24 spin-polarized electrons on Haldane's sphere at 2l = 31 with Coulomb repulsion in graphene's n = 1 level

N = 24 spin-polarized electrons share the 32 orbitals of one Landau level on a sphere, a finite shell with l = 31/2. That is one flux quantum above the value 2l = (5/4) N of the conjugate Laughlin ν = 4/5 state. With n_m the number of pairs of angular momentum 2l − m (m odd), and Haldane's pseudopotentials V_m as coefficients,
H = 0.5248 n₁ + 0.3185 n₃ + 0.2478 n₅ + 0.2126 n₇ + 0.1907 n₉ + 0.1757 n₁₁ + 0.1648 n₁₃ + 0.1565 n₁₅ + 0.1502 n₁₇ + 0.1452 n₁₉ + 0.1414 n₂₁ + 0.1384 n₂₃ + 0.1362 n₂₅ + 0.1347 n₂₇ + 0.1337 n₂₉ + 0.1333 n₃₁.
These are the rounded values for 1/r (in units of e²/εℓ) in graphene's n = 1 level (equal parts of n = 0 and n = 1), with r the chord in magnetic lengths ℓ and radius √15. There is no neutralizing background. Bound the ground-state energy E.

Bounds are rounded outwards (lower ones down, upper ones up), and the certificate's constant down. Gaps come from the printed numbers, and the shares of the excess are rounded to sum to 100%.

The 16 numbers n_m ≥ 0 sum to 276. Spread evenly over the pair states they give 65.582, the mean energy of all 1.1×10⁷ states. The occupations 11100011111111111100001111111110 of the L_z orbitals give E ≤ 64.716. An unrestricted determinant (0.4 s) gives E ≤ 64.485. The best vector in 178,870 occupation states (150 s) gives E ≤ 64.370. Gaps to the best upper bound are given as shares of the 1.212 gained below that mean.

Minimizing ⟨H⟩ over mean n_m, under conditions that every state obeys, bounds E from below. The rank-k density multipole has the square G_k = 24 + 2 Σ R_k(m) n_m ≥ 0, where the 6j symbol in R_k(m) = 32(−1)^m{31/2 31/2 31−m; 31/2 31/2 k} makes it a polynomial in x = (31 − m)(32 − m)/511.5 − 1: R₁ = x, R₂ = (1023 x² + 2 x − 341)/680. The eight holes form h_m = n_m − (1/2) w_m ≥ 0 pairs in a channel of w_m states, so n₁ ≥ 61/2, n₃ ≥ 57/2, n₅ ≥ 53/2 and so on.
With G₁ alone, the minimum 51.827 has n₉ ≈ 222.28 and n₁₁ ≈ 53.72, where R₁ ≈ −0.011, −0.179 and G₁ = 0. Dually, with rounded multipliers, every V_m ≥ 0.1916 + 0.0892 R₁, and Σ R_k n_m ≥ −12, so E ≥ 276·0.1916 − 12·0.0892 ≥ 51.811.
With G₁ and G₂ alone, the minimum 56.730 has n₅ ≈ 96.35, n₇ ≈ 112.33 and n₃₁ ≈ 67.32, where R₂ ≈ −0.292, −0.456, 1.000 and G₁ = G₂ = 0. Dually, again with rounded multipliers, every V_m ≥ 0.2136 + 0.1331 R₁ + 0.0528 R₂, so E ≥ 276·0.2136 − 12·0.1859 ≥ 56.722.
With G₁, …, G₃ alone, the minimum 60.391 has n₃ ≈ 71.84, n₅ ≈ 71.36, n₁₇ ≈ 109.11 and n₁₉ ≈ 23.70, where R₃ ≈ −0.374, −0.435, 0.376, 0.207 and G₁ = G₂ = G₃ = 0.
With G₁, …, G₄ alone, the minimum 61.852 has n₁ ≈ 3.59, n₃ ≈ 104.50, n₁₃ ≈ 132.59, n₁₅ ≈ 5.51 and n₃₁ ≈ 29.81, where R₄ ≈ −0.155, −0.413, 0.024, −0.233, 1.000 and G₁ = G₂ = G₃ = G₄ = 0.
Each row gives the bound, and the multipole that its minimum violates most, both from unrounded n_m.
conditions | E ≥ | gap | worst multipole | time
G_k, k ≤ 1 | 51.827 | 1035% | G₂ = −248 | <1 ms
G_k, k ≤ 2 | 56.730 | 630% | G₃ = −251 | <1 ms
G_k, k ≤ 3 | 60.391 | 328% | G₄ = −153 | 1 ms
G_k, k ≤ 4 | 61.852 | 208% | G₅ = −164 | 2 ms
G_k, k ≤ 5 | 63.272 | 91% | G₆ = −70 | 2 ms
G_k, k ≤ 6 | 63.494 | 72% | G₁₅ = −79 | 3 ms
G_k, k ≤ 8 | 63.524 | 70% | G₁₀ = −93 | 4 ms
G_k, k ≤ 10 | 63.527 | 70% | G₁₁ = −75 | 7 ms
G_k, k ≤ 12 | 63.582 | 65% | G₁₃ = −77 | 10 ms
G_k, k ≤ 16 | 63.680 | 57% | G₂₅ = −15 | 20 ms
G_k, k ≤ 20 | 63.682 | 57% | G₂₅ = −10 | 20 ms
G_k, k ≤ 28 | 63.688 | 56% | G₃₀ = −3.8 | 30 ms
G_k, k ≤ 31 | 63.691 | 56% | all ≥ 0 | 40 ms
all G_k, holes | 64.287 | 6.8% | all ≥ 0 | 30 ms
Onsager's choice, subtracting the potential's own multipole expansion, gives 63.595 (gap 64%).

A rounded certificate for the full linear program subtracts
0.06973 G₁ + 0.03223 G₂ + 0.01046 G₃ + 0.0011 G₇ + 0.15188 h₁ + 0.01859 h₃ + 0.0005 h₉ + 0.0002 h₁₁ + 0.00006 h₁₅ + 0.00019 h₁₇ + 0.00056 h₂₃ + 0.00212 h₂₅ + 0.00441 h₂₇ + 0.00649 h₂₉ + 0.0076 h₃₁
from H, leaving the constant 2.515180 and pair energies ≥ 0.223807. So E ≥ 276·0.223807 + 2.515180 ≥ 64.285. The best trial state's excess of 0.085 over that sits, by unrounded values, in h₃ (25%), G₃ (24%), G₂ (24%), G₇ (9%) and G₁ (7%), with the other 11% in smaller terms. The unrounded certificate, which isn't printed, proves the stronger 64.287.

For cubic O, O†O + OO† has no three-body part, so it constrains the n_m too. Its positivity for O = a†a†a† (T1: 42 blocks up to 5×5, 80 ms) leaves the bound as it is. Adding O = a†a†a (T2: 46 blocks up to 16×16, 0.3 s) gives 64.322 (gap 4.0%). In all, 64.322 ≤ E ≤ 64.370, with the lower bound from the run with T2, whose own certificate isn't printed.

The mean n_m for m ≤ 19 at each optimum, and the structure factor from all the unrounded n_m (uncertified):
m | x | spread evenly | linear program | + T1, T2 | best trial
1 | 0.82 | 33.94 | 30.50 | 30.50 | 30.50
3 | 0.59 | 31.72 | 28.50 | 28.50 | 29.63
5 | 0.37 | 29.49 | 30.57 | 34.35 | 32.85
7 | 0.17 | 27.27 | 37.63 | 29.82 | 29.30
9 | −0.01 | 25.04 | 22.50 | 25.12 | 25.32
11 | −0.18 | 22.81 | 20.50 | 21.58 | 22.24
13 | −0.33 | 20.59 | 19.04 | 19.28 | 19.85
15 | −0.47 | 18.36 | 16.50 | 17.74 | 17.94
17 | −0.59 | 16.14 | 14.50 | 16.43 | 16.26
19 | −0.70 | 13.91 | 17.42 | 14.95 | 14.48
G_k/24 for k = 1, …, 12, linear program: 0, 0, 0, 0.30, 1.08, 0.12, 0, 0.35, 0.31, 0.70, 0.26, 0.02.
+ T1, T2: 0.00, 0.01, 0.06, 0.30, 0.79, 0.32, 0.22, 0.21, 0.26, 0.40, 0.42, 0.43.
Best trial: 0.003, 0.03, 0.08, 0.34, 0.63, 0.35, 0.28, 0.25, 0.30, 0.37, 0.38, 0.37.

Adding ⟨H⟩ ≤ 64.37 and extremizing each quantity proves that every ground state has 30.50 ≤ ⟨n₁⟩ ≤ 30.81, 28.50 ≤ ⟨n₃⟩ ≤ 30.66, 4.59 ≤ ⟨G₅⟩ ≤ 21.74 and G₁ ≤ 0.641. As L(L + 1) = 255.75 G₁, its angular momentum is L ≤ 12, out of a possible 96.